Which operators carry a lower bound: one O–O σ bond and two lone pairs of the hydroperoxide ion

The hydroperoxide ion (HO₂⁻, SMILES O[O-], with its heavy atoms numbered from the left). It lies in the xy plane. Bond lengths in Å: O1–O2 1.46. We keep 6 electrons in 4 localized RHF/cc-pVDZ orbitals, and freeze the other 12. Filled in the mean field: 1 = σ(O1–O2), 2 = p(O2), 3 = pz(O2). Empty: 4 = σ*(O1–O2).

Let a_p and b_p remove an up and a down electron from orbital p, and E_pq = a_p†a_q + b_p†b_q. Then H = Σ h_pq E_pq + ½ Σ (pq|rs) (E_pq E_rs − δ_qr E_ps) is defined by these rounded integrals, with h_pq = h_qp and (pq|rs) = (qp|rs) = (rs|pq). Any others are set to zero. That can drop small repulsion integrals, apart from their mean field, which we add to h. With that and the rounding, this H is only a model of the active space. Energies are in millihartree.
h11 = −3242, h22 = −3195, h33 = −3198, h44 = −2830, h12 = 1, h14 = 544
(11|11) = 757, (11|22) = 510, (11|33) = 510, (11|44) = 675, (22|22) = 757, (22|33) = 684, (22|44) = 615, (33|33) = 763, (33|44) = 616, (44|44) = 717
(12|12) = 21, (13|13) = 20, (14|14) = 205, (23|23) = 38, (24|24) = 31, (34|34) = 31
(11|14) = 65, (22|14) = −163, (33|14) = −164, (44|14) = −52
(12|24) = −23, (13|34) = −23

E₀ is the lowest energy of this finite-basis H for 6 electrons with total spin 0. ⟨H⟩ is linear in the moments γ_pq = ⟨E_pq⟩ and Γ(pq|rs) = ⟨E_pq E_rs⟩ − δ_qr γ_ps, the spin-free one- and two-electron reduced density matrices (RDMs). As H is real, we can take the state to be real, with γ_pq = γ_qp and Γ(pq|rs) = Γ(rs|pq) = Γ(qp|sr). Minimizing ⟨H⟩ over all values of the moments that meet a chosen set of necessary conditions is a semidefinite program, and gives a lower bound (the variational 2-RDM method, or bootstrap).

Our operators are the excitations E_pq, the triplet excitations M_pq = √6 b_p†a_q, the singlet pairs S_pq = b_q a_p + b_p a_q, the triplet pairs T_pq = √6 a_q a_p, the hole pairs S† and T†, and c_p = √2 a_p and c†. The square roots only clear fractions. Averaging a state over all directions of its spin leaves γ and Γ unchanged, so we always do so, for trial states too. Then γ and Γ determine the averages of our operators' products. Normal ordering gives
⟨M_pq†M_rs⟩ = 3δ_pr γ_qs − Γ(qp|rs) − 2Γ(qs|rp)
⟨S_pq†S_rs⟩ = Γ(pr|qs) + Γ(ps|qr)
⟨T_pq†T_rs⟩ = Γ(pr|qs) − Γ(ps|qr)
For holes, add 2δ_pq w_rs + 2δ_rs w_pq − δ_ps w_rq − δ_rq w_ps to each Γ(pq|rs), where w = δ − γ.

The N-representability conditions that we impose are:
- Sum rules, two for the number of electrons and one for the total spin: R = Σ γ_pp − 6, R_pq = Σ_r Γ(pq|rr) − 5γ_pq and V_pq = Σ_r Γ(pr|rq) + γ_pq are zero.
- Box bounds: 0 ≤ γ_pp ≤ 2, 0 ≤ Γ(pp|qq) ≤ 4, and any other γ is within ±1 and Γ within ±2.
- ⟨A†A⟩ ≥ 0 for each single operator A above.
- The square O†O has ⟨O†O⟩ ≥ 0 for every real combination O of the operators in a chosen basis, so that their moment matrix ⟨A†B⟩ is positive semidefinite. It has a block for each type of operator, and the constant 1 counts as type E. Complete blocks give the P (S, T), Q (S†, T†) and G (E, M) conditions. With only two holes, Q alone would already be exact.

This H is small enough to diagonalize, so we do that first. To make a trial state, we take the main kets of the exact lowest state, and optimize and round their amplitudes. This trial state, which we don't normalize, gives an upper bound. In its kets, pq creates the singlet pair a_p†b_q† + a_q†b_p†, and pp creates a_p†b_p†.
ψ = 200|11 22 33⟩ − 26|22 33 44⟩ − 7|11 22 44⟩ − 7|11 33 44⟩ − 3|14 22 33⟩
Its energy is U ≈ −10363.487, and its correlation energy, counted from its first ket, is 28. The orbitals hold 1.97, 2.00, 2.00 and 0.04 electrons, each rounded separately. By the gap we mean U minus the lower bound, and by a gain or loss a rise or fall of the lower bound. We also use E₀ to judge our progress and decide when to stop.

We start with all 73 operators in the basis. The bound is then −10363.492, and the gap is 0.005. Adding the T1 and T2 conditions as well, ⟨O†O + OO†⟩ ≥ 0 for every cubic O, would leave 0.005. The question is which of our operators the bound needs, if we let the gap grow to a limit of about 8.5. Choices are made before rounding, and ties or very near ties are broken arbitrarily. Gains, losses and computed bounds follow from the rounded gaps, so a very small gain or loss shows as zero. Moments, matrix entries, weights and other diagnostics are each rounded from unrounded values, so they can disagree in the last digits, or show as zero when small. Numbers are computed in floating point unless they are called proved. Proved bounds are rounded outwards, and the windows between them come from the printed numbers, as do percentages. By the minimizer we mean the optimal moments, taken near their analytic centre if they aren't unique.

Leaving aside the smallest blocks:
block | operators | gap without it | gap with no other block
E | 17 | 0.005 | 25.98
M | 16 | 0.005 | 8.23
S | 10 | 0.005 | 490
S† | 10 | 4.85 | 3.91
T | 6 | 0.005 | 2393
T† | 6 | 0.005 | 2394

The dual solution is a certificate: it writes ⟨H⟩ as the bound plus nonnegative terms, such as weighted squares. A term's slack is its value in ψ, so the slacks add up to the gap and show where the bound, or ψ, falls short. In a tight certificate, an operator's square can therefore have a large weight only if the operator nearly annihilates ψ. A certificate's split into squares isn't unique, so squares that we quote in different places can come from different splits.

These are some of the certificate's main squares:
weight | operator | slack
328 | S14† + 0.25 S11† − 0.03 S22† − 0.03 S33† + … | 0.0001
276 | S11† + 0.13 S44† + 0.06 S22† + 0.05 S33† + … | 0.003
103 | S33† + 0.22 S22† + 0.04 S44† | 0.0001
87 | S22† + 0.03 S44† + … | <0.0001
75 | E14 + 0.13 E41 + … | 0.0005
44 | M11 + 0.26 M33 + 0.16 M44 + 0.09 M14 + … | <0.0001
44 | M14 − 0.27 M44 − 0.13 M41 + … | 0.001
23 | M24 + 0.14 M21 − 0.04 M42 + 0.03 M12 + … | <0.0001
23 | M34 + 0.2 M31 + 0.05 M13 − 0.04 M43 | <0.0001
Since S14† puts an electron into the nearly full σ(O1–O2), it nearly annihilates ψ, and its square averages to only 0.0009 there.
To see why S11† and S44† go together, note that S11†|22 33 44⟩ = S44†|11 22 33⟩. These kets have amplitudes −26 and 200 in ψ, so they cancel in S11† + 0.13 S44†. Its square averages to 0 in ψ, against 0.066 for S11† alone.
Note that S33†|11 22 44⟩ = S44†|11 22 33⟩. These kets have amplitudes −7 and 200 in ψ, so they cancel in S33† + 0.035 S44†. Its square averages to 0 in ψ, against 0.0048 for S33† alone.

Losses from leaving out sum rules instead: the R_pp → 0.000; the other R_pq → 0.000; the spin rules → 0.000; all but R → 0.014.

We first remove the whole of blocks E, S, T, T†, c and c†, which leaves a gap of 0.005. We then try removing each operator in turn, and drop M14, M22, M23, M32, M33, M41, M44, S12†, S23† and S24†, which add little. That leaves a gap of 0.015. From here we remove one operator at a time. Removing an operator is like adding an infinite ε to its diagonal entry in the moment matrix. As ε grows, the bound falls at the rate Z, the operator's diagonal entry in the certificate's Gram matrix. But Z shrinks as other operators take over, at first over the range r = −Z/(dZ/dε). So Zr is a rough guide to the loss. It is usually too low, and far too low if the others can't take over fully. One extra solve gives Z and r for every operator, from the interior-point solver's Hessian on the central path at a barrier weight of gap/200. The first time, we try every removal by solving again. After that we try the four with the least Zr, five at random, and those that lost least when last tried. We take the one that loses least, and the tables show it with a random sample of the others that we tried.

With 16 operators left, the gap is 0.015. We try 16 removals, and show 8.
operator | Z | r | Zr | loss
M11 | 3.7 | 0.0026 | 0.010 | 1.990
M13 | 3.2 | 0.00029 | 0.001 | 0.163
M31 | 43 | 0.000023 | 0.001 | 102.7
M42 | 0.079 | 0.016 | 0.001 | 0.310
M43 | 0.086 | 0.018 | 0.002 | 0.342
S22† | 40 | 0.000018 | 0.001 | 77.4
S33† | 36 | 0.000018 | 0.001 | 77.5
S44† | 6.9 | 0.34 | 2.3 | 385
We remove M13, which moves an electron from pz(O2) to σ(O1–O2) and flips its spin.
The new minimizer has Γ(14|33) = −0.0479 (−0.0512 in ψ; coefficient −328 in ⟨H⟩, counting every term with this moment) and γ14 = −0.0267 (−0.0256 in ψ; coefficient 1088 in ⟨H⟩). For A = M31, B = M34, C = M13 and D = M43,
⟨A†A⟩ = 3γ11 − 2Γ(11|33) − Γ(13|31) = 0.0128
⟨A†B⟩ = 3γ14 − Γ(13|34) − 2Γ(14|33) = −0.0055, ⟨B†B⟩ = 3γ44 − 2Γ(33|44) − Γ(34|43) = 0.0128
⟨A†C⟩ = −3Γ(13|13) = −0.0315, ⟨B†C⟩ = −3Γ(13|43) = 0.0035, ⟨C†C⟩ = 3γ33 − 2Γ(11|33) − Γ(13|31) = 0.098
⟨A†D⟩ = −3Γ(13|43) = 0.003, ⟨B†D⟩ = −3Γ(34|34) = 0.246, ⟨C†D⟩ = −Γ(13|34) − 2Γ(14|33) = 0.07, ⟨D†D⟩ = 3γ33 − 2Γ(33|44) − Γ(34|43) = 5.88
So O = A + B + 0.3C − 0.05D has ⟨O†O⟩ = −0.0057, against 0.00078 in ψ.

With 15 operators left, the gap is 0.178. We try 8 removals, and show 7.
operator | Z | r | Zr | loss
M11 | 4.1 | 0.0024 | 0.010 | 1.991
M12 | 3.4 | 0.0066 | 0.022 | 2.171
M21 | 47 | 0.00053 | 0.025 | 276.8
M42 | 0.071 | 0.51 | 0.036 | 0.345
S13† | 151 | 0.000012 | 0.002 | 1.967
S14† | 467 | 0.055 | 26 | 555
S34† | 53 | 0.000034 | 0.002 | 1.967
We remove M42, which moves an electron from p(O2) to σ*(O1–O2) and flips its spin.
The new minimizer has γ14 = −0.035 (−0.026 in ψ; coefficient 1088 in ⟨H⟩) and Γ(12|24) = 0.046 (0.026 in ψ; coefficient −46 in ⟨H⟩). For A = M24, B = M21, C = M12 and D = M42,
⟨A†A⟩ = 3γ44 − 2Γ(22|44) − Γ(24|42) = 0.0171
⟨A†B⟩ = 3γ14 − Γ(12|24) − 2Γ(14|22) = −0.0100, ⟨B†B⟩ = 3γ11 − 2Γ(11|22) − Γ(12|21) = 0.017
⟨A†C⟩ = −3Γ(12|42) = 0.005, ⟨B†C⟩ = −3Γ(12|12) = −0.036, ⟨C†C⟩ = 3γ22 − 2Γ(11|22) − Γ(12|21) = 0.098
⟨A†D⟩ = −3Γ(24|24) = 0.284, ⟨B†D⟩ = −3Γ(12|42) = 0.005, ⟨C†D⟩ = −Γ(12|24) − 2Γ(14|22) = 0.09, ⟨D†D⟩ = 3γ22 − 2Γ(22|44) − Γ(24|42) = 5.87
So O = A + 0.9B + 0.3C − 0.05D has ⟨O†O⟩ = −0.012, against 0.0010 in ψ.

With 14 operators left, the gap is 0.523. We try 7 removals.
operator | Z | r | Zr | loss
M11 | 4.2 | 0.0031 | 0.013 | 1.988
M21 | 90 | 0.061 | 5.5 | 276.5
S13† | 153 | 0.000034 | 0.005 | 1.955
S22† | 17 | 0.010 | 0.17 | 137.2
S33† | 10 | 0.0048 | 0.048 | 141.4
S34† | 52 | 0.00010 | 0.005 | 1.955
S44† | 7.0 | 367 | 2569 | 446
We remove S13†, which puts a singlet pair into σ(O1–O2) and pz(O2). That makes M34 matter more: its loss rises from 109.7 to 284.9.
The new minimizer has Γ(13|34) = −1.93 (0.03 in ψ; coefficient −46 in ⟨H⟩). For A = S13† and B = S34†,
⟨A†A⟩ = 2 − γ11 − γ33 + Γ(11|33) + Γ(13|31) = 0
⟨A†B⟩ = −γ14 + Γ(13|34) + Γ(14|33) = −0.98, ⟨B†B⟩ = 2 − γ33 − γ44 + Γ(33|44) + Γ(34|43) = 0
So O = A + B has ⟨O†O⟩ = −2.0, against 0 in ψ.

Next we remove S34†, which leaves a gap of 2.478.

With 12 operators left, the gap is 2.478. We try 8 removals, and show 5.
operator | Z | r | Zr | loss
M11 | 7.5 | 0.0026 | 0.020 | 1.99
M31 | 26 | 0.10 | 2.6 | 284.9
S11† | 383 | 2.5 | 958 | 859
S22† | 21 | 0.011 | 0.23 | 137.1
S33† | 13 | 0.0059 | 0.077 | 140.3
We remove M11, which flips the spin in σ(O1–O2).
The new minimizer has Γ(11|12) = −0.93 (0.00 in ψ; coefficient 0 in ⟨H⟩), γ11 = 1.97, Γ(11|11) = 1.97, Γ(11|22) = 3.92 and Γ(12|21) = −1.96. For O = M11 − M21,
⟨O†O⟩ = [3γ11 − 3Γ(11|11)] + [3γ11 − 2Γ(11|22) − Γ(12|21)] + 6Γ(11|12) = 0.00 + 0.03 − 5.58 = −5.55, against 0.01 in ψ.

With 11 operators left, the gap is 4.47. We try 8 removals, and show 6.
operator | Z | r | Zr | loss
M12 | 12 | 0.21 | 2.5 | 1.86
M24 | 28 | 0.13 | 3.6 | 282.5
M34 | 75 | 0.046 | 3.5 | 284.9
M43 | 0.19 | 16 | 3.0 | 2.15
S14† | 421 | 0.022 | 9.3 | 640
S22† | 22 | 0.017 | 0.37 | 137.1
We remove M12, which moves an electron from p(O2) to σ(O1–O2) and flips its spin. That makes S22† matter more: its loss rises from 137.1 to 269.0.
The new minimizer has Γ(12|24) = 2 (0.03 in ψ; coefficient −46 in ⟨H⟩). For A = M21, B = M12 and C = M24,
⟨A†A⟩ = 3γ11 − 2Γ(11|22) − Γ(12|21) = 0.085
⟨A†B⟩ = −3Γ(12|12) = −0.089, ⟨B†B⟩ = 3γ22 − 2Γ(11|22) − Γ(12|21) = 0.09
⟨A†C⟩ = 3γ14 − Γ(12|24) − 2Γ(14|22) = −0.085, ⟨B†C⟩ = −3Γ(12|42) = 0.008, ⟨C†C⟩ = 3γ44 − 2Γ(22|44) − Γ(24|42) = 0.08
So O = A + 0.7B + 0.7C has ⟨O†O⟩ = −0.067, against 0.026 in ψ.

With 10 operators left, the gap is 6.33. We try 7 removals, and show 5.
operator | Z | r | Zr | loss
M24 | 45 | 0.23 | 10 | 280.7
M31 | 30 | 0.093 | 2.8 | 283.8
M43 | 0.17 | 16 | 2.7 | 1.76
S14† | 390 | 0.0064 | 2.5 | 729
S33† | 10 | 0.0079 | 0.079 | 140.1
We remove M43, which moves an electron from pz(O2) to σ*(O1–O2) and flips its spin. That makes S33† matter more: its loss rises from 140.1 to 267.4.
The new minimizer has Γ(14|33) = 0.85 (−0.05 in ψ; coefficient −328 in ⟨H⟩). For A = M34, B = M31 and C = M43,
⟨A†A⟩ = 3γ44 − 2Γ(33|44) − Γ(34|43) = 0.076
⟨A†B⟩ = 3γ14 − Γ(13|34) − 2Γ(14|33) = −0.076, ⟨B†B⟩ = 3γ11 − 2Γ(11|33) − Γ(13|31) = 0.08
⟨A†C⟩ = −3Γ(34|34) = 0.66, ⟨B†C⟩ = −3Γ(13|43) = 0.01, ⟨C†C⟩ = 3γ33 − 2Γ(33|44) − Γ(34|43) = 5.77
So O = A + 0.6B − 0.1C has ⟨O†O⟩ = −0.062, against 0.027 in ψ.

Every removal that we try now would take the gap past our limit, so we stop. A check of all the removals shows that the cheapest, of S33†, would raise it to 275.5. We end with these 9 operators, for which the bound is −10371.58 and the gap is 8.09:
Block M: M21, M24, M31, M34
Block S†: S11†, S14†, S22†, S33†, S44†

Losses don't add. Two operators that can stand in for each other lose more together than the sum, and two that need each other lose less. We try all 28 pairs that share an orbital or a block. These are the three that lose most relative to the sum, the two that lose least, and three more at random:
A | B | without A | without B | without both
M21 | M24 | 279.5 | 279.5 | 279.5
M24 | M34 | 279.5 | 282.0 | 289.5
M24 | S44† | 279.5 | 502 | 1036
M31 | M34 | 282.0 | 282.0 | 282.0
M31 | S11† | 282.0 | 897 | 1471
M34 | S44† | 282.0 | 502 | 1042
S14† | S22† | 775 | 269.6 | 955
S22† | S33† | 269.6 | 267.4 | 460

For comparison, a greedy search upwards from an empty basis picks these, with the gap after each: M11 and M14 → 1393; M44 → 854; M41 → 470; S14†, S22† and S33† → 210.4; S44† → 88.3; S11† → 5.91.

For a proof in whole numbers, we take the conditions that we chose, and leave out operators or split blocks wherever that loses little. We then search for whole numbers near their sum-of-squares certificate for 4⟨H⟩, by lattice reduction and simulated annealing, having found nothing good enough for 2⟨H⟩. Each Gram matrix Z below is given by its lower triangle. It is positive semidefinite, since in Gaussian elimination every pivot is positive, and so Σ Z_AB ⟨A†B⟩ ≥ 0.

M21: 192
M24: 178 166
Pivots: 192, 1.0

M34: 208
M31: 180 164
Pivots: 208, 8.2

S14†: 1938
S11†: 234 1619
S22†: −46 21 220
S33†: −46 20 38 193
S44†: 0 205 31 31 33
Pivots: 1938, 1591, 218, 185, 0.22

Single squares, with |O|² = O†O: 352|S34†|² + 320|S24†|² + 337|S23†|² + 1598|S13†|² + 1675|S12†|² + 116|T34†|² + 81|T24†|²
Sum rules: −3265 R − 440 R11 − 592 R14 + 1189 R22 + 1210 R33 + 1202 R44 − 1284 V11 + 176 V14 − 115 V22 − 70 V33 + 166 V44
Subtract the averages of all these from 4⟨H⟩. For example, these coefficients of 4⟨H⟩ split as follows:
γ14: 4352 = 2148 (M) − 936 (S†) + 3136 (sum rules) + 4 (remainder)
Γ(11|14): 520 = 936 (S†) − 416 (sum rules)
Γ(12|21): 84 = −192 (M) + 1675 (single squares) − 1399 (sum rules)
Γ(13|31): 80 = −164 (M) + 1598 (single squares) − 1354 (sum rules)
Γ(14|14): 820 = 820 (S†)
Γ(14|22): −1304 = −712 (M) − 592 (sum rules)
Γ(14|33): −1312 = −720 (M) − 592 (sum rules)
Γ(23|32): 152 = 337 (single squares) − 185 (sum rules)
Γ(24|24): 124 = 124 (S†)
The remainder is −41472 + 8γ12 + 4γ14 − 4Γ(12|24), which by the box bounds is at least −41492.
So E₀ ≥ −41492/4. The computed bound was −10371.58, so this shorter proof gives up 1.42.

With the trial state, we have proved −10373.00 ≤ E₀ ≤ −10363.48, a window of 9.52, or 34% of ψ's correlation energy. Our earlier diagonalization gave E₀ ≈ −10363.49, so the lower bound is off by 9.51 and the upper by 0.01.